Relaxation rate of a birth–death process with stimulated and spontaneous emission

A count n = 0, 1, 2, … rises by one at rate b(n) = 3(n + 1) (stimulated and spontaneous emission) and falls by one at rate d(n) = 0.02n(n − 1)(n − 2) + 3n²/(n² + 4) (three-body loss + sigmoidal predation). Bound the generator's gap Δ, with no cut-off on n.

Bounds are rounded outwards (lower ones down, upper ones up), and the constant B in Hardy's inequality is rounded up. Percentages come from the printed bounds.

For any observable f, the differences f(n+1) − f(n) decay under a tridiagonal matrix whose row n is −d(n), a(n) = b(n) + d(n+1), −b(n+1). Constants drop out, so its lowest level is Δ. A positive trial vector with successive ratios v(n) gives Chen's Barta-type bound Δ ≥ inf κ(n), κ = a(n) − d(n)/v(n−1) − b(n+1)v(n).
With v = 1, κ = (3n⁶ + 3n⁵ − 129n⁴ − 303n³ − 1314n² − 60n − 2400)/[50(n² + 2n + 5)(n² + 4)], and runs −2.4, −2.1, −2.30, −2.32, −2.09, −1.69, …. Its least value is at n = 0, and gives no bound.

From π(n+1)/π(n) = b(n)/d(n+1), the equilibrium π runs 6.3×10⁻⁷, 3.2×10⁻⁶, 0.000013, 0.000052, 0.00022, 0.00085, 0.0030, 0.0091, 0.023, 0.048, 0.083, 0.12, 0.15, 0.15, 0.14, 0.11, 0.075, 0.045, 0.024, 0.011, 0.0049, …, with median 13. Hardy's inequality gives Δ ≥ 1/(4B), where B is the largest product of a tail's probability and the resistance Σ1/(πb) between it and the median. From the unrounded π, the largest on each side are 6.32×10⁻⁷ × 591046 for n ≤ 0 and 0.272 × 0.314 for n ≥ 15. So Δ ≥ 1/(4 × 0.374) ≥ 0.668.

To force κ ≥ x, take p(n) = b(n+1)v(n) from the pivots p(n) = a(n) − x − b(n)d(n)/p(n−1). Long values of b, d and a are shown to five digits, but used unrounded:
n | b | d | a | p at x = 2.34, rounded down | at 2.35, up
0 | 3 | 0 | 3.6 | 1.26 | 1.25
1 | 6 | 0.6 | 7.5 | 2.3 | 2.27
2 | 9 | 1.5 | 3639/325 | 2.98 | 2.9
3 | 12 | 714/325 | 14.88 | 3.69 | 3.44
4 | 15 | 2.88 | 2724/145 | 4.73 | 3.88
5 | 18 | 549/145 | 23.1 | 6.35 | 3.19
6 | 21 | 5.1 | 7413/265 | 8.76 | −7.95
7 | 24 | 1848/265 | 33.544 | 12 | –
8 | 27 | 4056/425 | 39.939 | 16.1 | –
9 | 30 | 5499/425 | 6147/130 | 20.8 | –
10 | 33 | 2247/130 | 55.704 | 25.9 | –
11 | 36 | 22.704 | 65.319 | 31.4 | –
12 | 39 | 5424/185 | 76.251 | 37.4 | –
13 | 42 | 37.251 | 88.62 | 44.4 | –
14 | 45 | 46.62 | 102.55 | 52.9 | –
15 | 48 | 57.548 | 1536/13 | – | –
As p(14) ≥ b(15), continue with v = 1. Then κ(15 + j) − 2.34 ≥ (3j⁶ + 273j⁵ + 10104j⁴ + 193953j³ + 2020743j² + 10672644j + 21631620)/[50(j² + 32j + 260)(j² + 30j + 229)] ≥ 0, so Δ ≥ 2.34. The pivot −7.95 shows that a finite block has a level at or below 2.35, so Δ ≤ 2.35.

The same two tests, with x optimized:
pivots kept | tail v | Δ ≥ | Δ ≤ | width over the best upper bound | seconds
3 | 1 | none | 2.55 | – | 0.2
5 | 1 | none | 2.373 | – | 0.2
8 | 1 | none | 2.3451 | – | 0.2
10 | 1 | 0.788 | 2.34320 | 66% | 0.2
13 | 1 | 2.3404 | 2.34251 | 0.090% | 0.2
15 | 1 | 2.34207 | 2.34235 | 0.012% | 0.2
18 | 1 | 2.34223 | 2.34226 | 0.0013% | 0.2

So 2.34223 ≤ Δ ≤ 2.34226, a width of 0.0013% of the upper bound. Hardy reaches 29% of that bound. The test function n has ⟨b⟩/Var n ≈ 41.95/6.692, about 2.68 times that bound (uncertified).